Weighted clusters for a compass-type model on a 1/4-depleted face-centred cubic lattice, K = (1, 1)

Spins 1/2 with Pauli matrices σ = (X, Y, Z) sit on an infinite face-centred cubic lattice with 1/4 of its sites removed. Its 3D cell has three sites (A1, A2, B), and B(−1,0,0) is B shifted by (−1,0,0) cells. Each cell's twelve bonds form two symmetry classes:
class 1, K₁ = 1: x-bonds A1–B, A1–B(−1,0,0), A2–B, A2–B(0,1,0); y-bonds A1–B(0,0,1), A1–B(0,−1,1), A2–B(0,0,1), A2–B(1,0,1) (making a connected net)
class 2, K₂ = 1: z-bonds A1–A2, A1–A2(−1,0,0), A1–A2(0,−1,0), A1–A2(−1,−1,0) (making sheets)
H = Σ K σᵞᵢσᵞⱼ counts each bond once. Here γ is the bond's own axis. Bound the ground-state energy per site, e.

Bounds are rounded outwards (lower ones down, upper ones up). Gaps and percentages come from the printed numbers.

Let k₁, k₂ be the means of ⟨σᵞσᵞ⟩ over each class. Then e = (8/3)k₁ + (4/3)k₂. A symmetry that permutes the bonds' axes permutes X, Y and Z with them, by a rotation that includes time reversal if the permutation is odd. A site's half of its bonds splits by axis into anticommuting sums, with norms (1, 1, 2) at A1 and (2, 2) at B. Their squares add, so e ≥ −(2/3)√(1² + 1² + 2²) − (1/3)√(2² + 2²) ≥ −2.5759.

Any state bounds e from above. These repeat a unit along the given cell vectors, perhaps with commuting or disjoint gates on top, so that interval arithmetic can evaluate them on the infinite lattice.
optimized unit | repeated by | e ≤
three unentangled spins | (1,0,0) (0,1,0) (0,0,1) | −1.6666
three spins with 12 commuting gates exp(−iθSᶻSᶻ), one a bond, in local axes | (1,0,0) (0,1,0) (0,0,1) | −1.7875
one 15-site cluster | (2,−1,2) (1,1,−1) (1,−1,0) | −1.7432
one 15-site cluster joined by three 4-site and one 3-site gate | (2,−1,2) (1,1,−1) (1,−1,0) | −1.7822

For Anderson's cluster bound, spread one cell's total couplings, 8 for k₁ and 4 for k₂, over the matching terms in a cluster, to make an operator W. Averaged over its symmetry copies, ⟨W⟩ = 3e in the ground state, so e ≥ λ/3 for its lowest eigenvalue λ. The weights can be tuned, and other terms added with weights that cancel over equivalent places, since neither changes that average. These are six of 50 clusters tried with tuned weights, each the best trade-off of bound and simplicity in its size range, except IV, picked as a weaker contrast:
I, a class-2 bond with two of its twelve neighbours: A1, A2, B, B(0,0,1)
II, a triangle with four of its 15 neighbours: A1, A2, B, A1(1,0,0), A2(0,−1,0), B(1,0,1), B(0,−1,1)
III, A1 with its eight neighbours: A1, A2, A2(−1,0,0), A2(0,−1,0), A2(−1,−1,0), B, B(−1,0,0), B(0,0,1), B(0,−1,1)
IV, B with its eight neighbours: B, A1, A2, A1(1,0,0), A1(0,0,−1), A2(0,−1,0), A2(0,0,−1), A1(0,1,−1), A2(−1,0,−1)
V, A1 with its eight neighbours and two further sites: A1, B, B(−1,0,0), B(0,0,1), B(0,−1,1), A2(−1,0,−1), A2(0,−1,1), A2, A2(−1,0,0), A2(0,−1,0), A2(−1,−1,0)
VI, a class-1 bond with nine of its twelve neighbours and one further site: A1, B, A2(−1,0,−1), B(−1,0,0), A1(1,0,0), A2, A2(0,−1,0), A2(−1,0,0), A2(−1,−1,0), B(0,0,1), B(0,−1,1), A2(0,−1,1)

The table has certified lower bounds on e, with the number of free weights in brackets. The gap is from a row's best bound to the best trial state's energy, relative to that energy's magnitude, 1.7875.
cluster | sites | bonds by class | equal weights | tuned weights | added pair terms | added four-site terms | gap | seconds
I | 4 | 4+1 | −2.3095 | none free | none free | none free | 29% | <0.1
II | 7 | 8+4 | −2.1574 | −2.1574 (2) | −2.1171 (9) | −2.1118 (24) | 18% | 0.4
III | 9 | 12+4 | −2.1550 | −2.1053 (1) | −1.9630 (4) | −1.9630 (6) | 9.8% | 0.4
IV | 9 | 8+8 | −2.3713 | none free | −2.0698 (1) | none free | 16% | 0.3
V | 11 | 16+4 | −2.2608 | −2.0225 (2) | −1.9630 (9) | not run | 9.8% | 1
VI | 12 | 17+6 | −2.2477 | −2.0218 (12) | not run | not run | 13% | 5
On III, tuned weights close 14% of the gap from −2.1550, added pair terms 39% and added four-site terms none.

Number the sites of V from 1 to 11. Each row's terms share its weight evenly.
for | terms | equal weight | mean in a ground state of that W | tuned weight
k₁ | 1–2, 1–3, 1–4, 1–5 | 2 | −0.146 | 4.4
k₁ | 2–6, 3–6, 4–7, 5–7 | 2 | −0.886 | 0.7
k₁ | 2–8, 2–10, 3–9, 3–11, 4–8, 4–9, 5–10, 5–11 | 4 | −0.324 | 2.9
k₂ | 1–8, 1–9, 1–10, 1–11 | 4 | −0.856 | 4
Equal weights let k₁ be −0.886 on 2–6 but −0.146 on the equivalent 1–2. Tuning gives these two terms the weights 0.18 and 1.1, and both means become −0.470 in a mixture of the tuned W's lowest states. With these rounded weights, interval Cholesky factorization proves W ≥ −6.0680, so e ≥ −2.0227. The table's −2.0225 comes from a separate certificate, with the weights tuned to seven decimals.

That optimum still tells apart operators that the lattice makes equivalent. Added terms equalize the set below, the best of up to four tried, using one of the seven further free weights.
added terms | mean beforehand | weight
X₂X₃, Y₄Y₅ | 0.796 | 0.65
X₄X₅, Y₂Y₃ | 0.428 | −0.65
The four earlier weights are now 4.83, 0, 3.17, 4. With this rounding, W ≥ −5.8907, so e ≥ −1.9636, a gain of 0.0591. The table's −1.9630 comes from a separate certificate, with all nine free weights tuned to seven decimals.

The best lower bound is the table's entry for III with added pair terms, whose certificate isn't printed. So −1.9630 ≤ e ≤ −1.7875, which is 0.1209 to 0.2964 below the unentangled state's −1.6666. Diagonalizing 15 sites with periods (2,0,1) (1,−2,1) (0,1,1) gives an uncertified −1.8276.
uncertified mean | optimum of cluster III | best trial state | difference × coefficient in e
k₁ | −0.4329 | −0.3209 | 0.2987
k₂ | −0.6065 | −0.6990 | −0.1233
The last column adds up to 0.1754, which differs from cluster III's gap of 0.1755 owing to rounding.

Retuning cluster V, without added terms, at other values of K₂ gives these bounds, beside its uncertified means:
K₂ | e ≥ | k₁ | k₂
0.25 | −1.6564 | −0.61 | −0.11
0.5 | −1.7144 | −0.57 | −0.29
0.75 | −1.8472 | −0.51 | −0.47
1.25 | −2.2314 | −0.42 | −0.67
1.5 | −2.4703 | −0.36 | −0.76
2 | −3.0131 | −0.27 | −0.86
Used as a trial state at another K₂, the original ground state has energy e + ((4/3)k₂)(K₂ − 1), which can't be below that row's bound. Since e ≤ −1.7875, K₂ = 2 gives k₂ ≥ (−3.0131 + 1.7875)/(4/3) ≥ −0.920 and K₂ = 0.25 gives k₂ ≤ (−1.6564 + 1.7875)/(−1) ≤ −0.131.